Diffusion coefficient of an exclusion process whose hops depend on four neighbours

Each site of an infinite chain is empty (0) or holds a particle (1). Strings of adjacent sites change at these rates:
001000 ⇌ 000100: 1 both ways
001001 ⇌ 000101: 2 both ways
011010 ⇌ 010110: 5 both ways
011011 ⇌ 010111: 1 both ways
101000 ⇌ 100100: 2 both ways
101001 ⇌ 100101: 1 both ways
101011 ⇌ 100111: 2 both ways
111001 ⇌ 110101: 2 both ways
111010 ⇌ 110110: 1 both ways
111011 ⇌ 110111: 1 both ways
In equilibrium the sites are independent, and 0, 1 have probabilities 3/4, 1/4. Particles are conserved, so there is no gap: if nothing else is conserved, hydrodynamics predicts that a wave of small wave number k relaxes at the rate Dk². Bound the Green–Kubo coefficient D.

Bounds are rounded outwards (lower ones down, upper ones up). Percentages come from the printed bounds, and the one after “at least” is rounded down.

The density is 1/4, and the particle number's variance per site is χ = 3/16. By the Varadhan–Spohn formula, Dχ is the infimum of ΣPc(d + δG)². The sum is over the forward moves, of probability P, rate c and particle displacement d, and δG is the change in any weighted count G of local patterns. G = 0 gives Dχ ≤ (243/4096) + (81/4096)(2) + (27/4096)(5) + (9/4096) + (81/4096)(2) + (27/4096) + (9/4096)(2) + (9/4096)(2) + (9/4096) + (3/4096) = 393/2048, so D ≤ 131/128.

Upper bounds. Let N count a pattern, with * for any site. Scaling one count optimally removes b²/A, where b = ΣPc·d·δG and A = ΣPc·δG². For G = N(1*11) − N(11*1), the flux Pc, in units of 1/32768, splits by (d, δG) as (1, −1): 216, (1, 0): 4209, (1, 1): 1242, (1, 2): 621. The distinct gains from a pattern of up to 5 sites that contains no 0, alone or less its mirror image:
G | b | A | D ≤
N(1*11) | 567/16384 | 45/1024 | 0.8781
N(1**11) | −189/32768 | 0.03365 | 1.019
N(1*111) | 189/65536 | 0.007759 | 1.018
N(1*11) − N(11*1) | 567/8192 | 0.1203 | 0.8111
N(1**11) − N(11**1) | −189/16384 | 0.05181 | 1.010
N(1*111) − N(111*1) | 189/32768 | 0.01349 | 1.011
Together, N(1*11) − N(11*1) and N(1**11) − N(11**1) have A = [[1971/16384,−5373/131072], [−5373/131072,13581/262144]] and b = (567/8192, −189/16384). The weights −A⁻¹b = (−0.684, −0.318) remove b·A⁻¹b, and give D ≤ 0.7906.

Lower bounds. Take other reversible rates a, of either sign, on the same moves, such that forward minus backward rates in a window equal h(window less its last site) − h(window less its first). Then ΣPa·δG = 0 for every G, and Cauchy–Schwarz gives Dχ ≥ (ΣPad)²/Σ(Pa²/c).
With each rule padded to 6 sites, take a = 1 for 001000→000100, 1 for 001001→000101, −1 for 011010→010110, −1 for 011011→010111, 1 for 101000→100100, 1 for 101001→100101, −1 for 111010→110110, −1 for 111011→110111, and otherwise 0. Then h = [**1**] − [**11*] + [*1*1*] − [*11**], where brackets test a pattern. So Dχ ≥ (3/32)²/(1887/20480), and D ≥ 320/629.
With each rule padded to 8 sites, take a = 3 for 00010000→00001000, 3 for 00010001→00001001, 3 for 10010000→10001000, 3 for 10010001→10001001, 4 for 00010010→00001010, 3 for 00010011→00001011, 4 for 10010010→10001010, 3 for 10010011→10001011, −3 for 00110100→00101100, −4 for 00110101→00101101, −4 for 10110100→10101100, −5 for 10110101→10101101, −3 for 00110110→00101110, −3 for 00110111→00101111, −4 for 10110110→10101110, −4 for 10110111→10101111, 4 for 01010000→01001000, 4 for 01010001→01001001, 3 for 11010000→11001000, 3 for 11010001→11001001, 5 for 01010010→01001010, 4 for 01010011→01001011, 4 for 11010010→11001010, 3 for 11010011→11001011, −3 for 01110100→01101100, −4 for 01110101→01101101, −3 for 11110100→11101100, −4 for 11110101→11101101, −3 for 01110110→01101110, −3 for 01110111→01101111, −3 for 11110110→11101110, −3 for 11110111→11101111, and otherwise 0. Then h = 3[***1***] + [***1*1*] − [***1*11] − 3[***11**] − [***111*] + [***1111] − [**1**1*] + [**1**11] + 4[**1*1**] − [**1*111] − 3[**11***] − [**111**] + [**1111*] − [*1**1**] + [*1**11*] + [*1*1***] − [*1*1*1*] + [*1*1*11] − [*1*11*1] + [*11**1*] − [*11**11] + [*11*1*1] − [*11*11*] − [*111***] + [*1111**] + [1*1*11*] − [1*11*1*] + [11**1**] − [11**11*] − [11*1***] + [11*1*1*] − [111*1**] + [1111***]. So Dχ ≥ (81/256)²/(1.0222), and D ≥ 0.5223.

Optimizing over all patterns, or all such rates, within a window:
sites | independent choices of a | D ≥ | D ≤ | seconds
2 | – | – | 1.024 | <0.01
3 | – | – | 1.024 | <0.01
4 | – | – | 0.8111 | <0.01
5 | – | – | 0.7862 | 0.01
6 | 1 | 0.5087 | 0.7232 | 0.02
7 | – | – | 0.6985 | 0.06
8 | 2 | 0.5223 | 0.6867 | 0.4
10 | 6 | 0.5421 | – | 0.8

So 0.5421 ≤ D ≤ 0.6867, a width of 21% of the upper bound. The uncorrelated estimate G = 0 is too high by at least 49%. With the same rates at other densities (a on 8 sites, G on 7):
density | bound from G = 0 | D ≥ | D ≤
1/28 | 1.001 | 0.9857 | 0.9889
1/10 | 1.002 | 0.9021 | 0.9242
1/2 | 1.125 | none | 0.6668
3/4 | 1.211 | 0.4319 | 1.038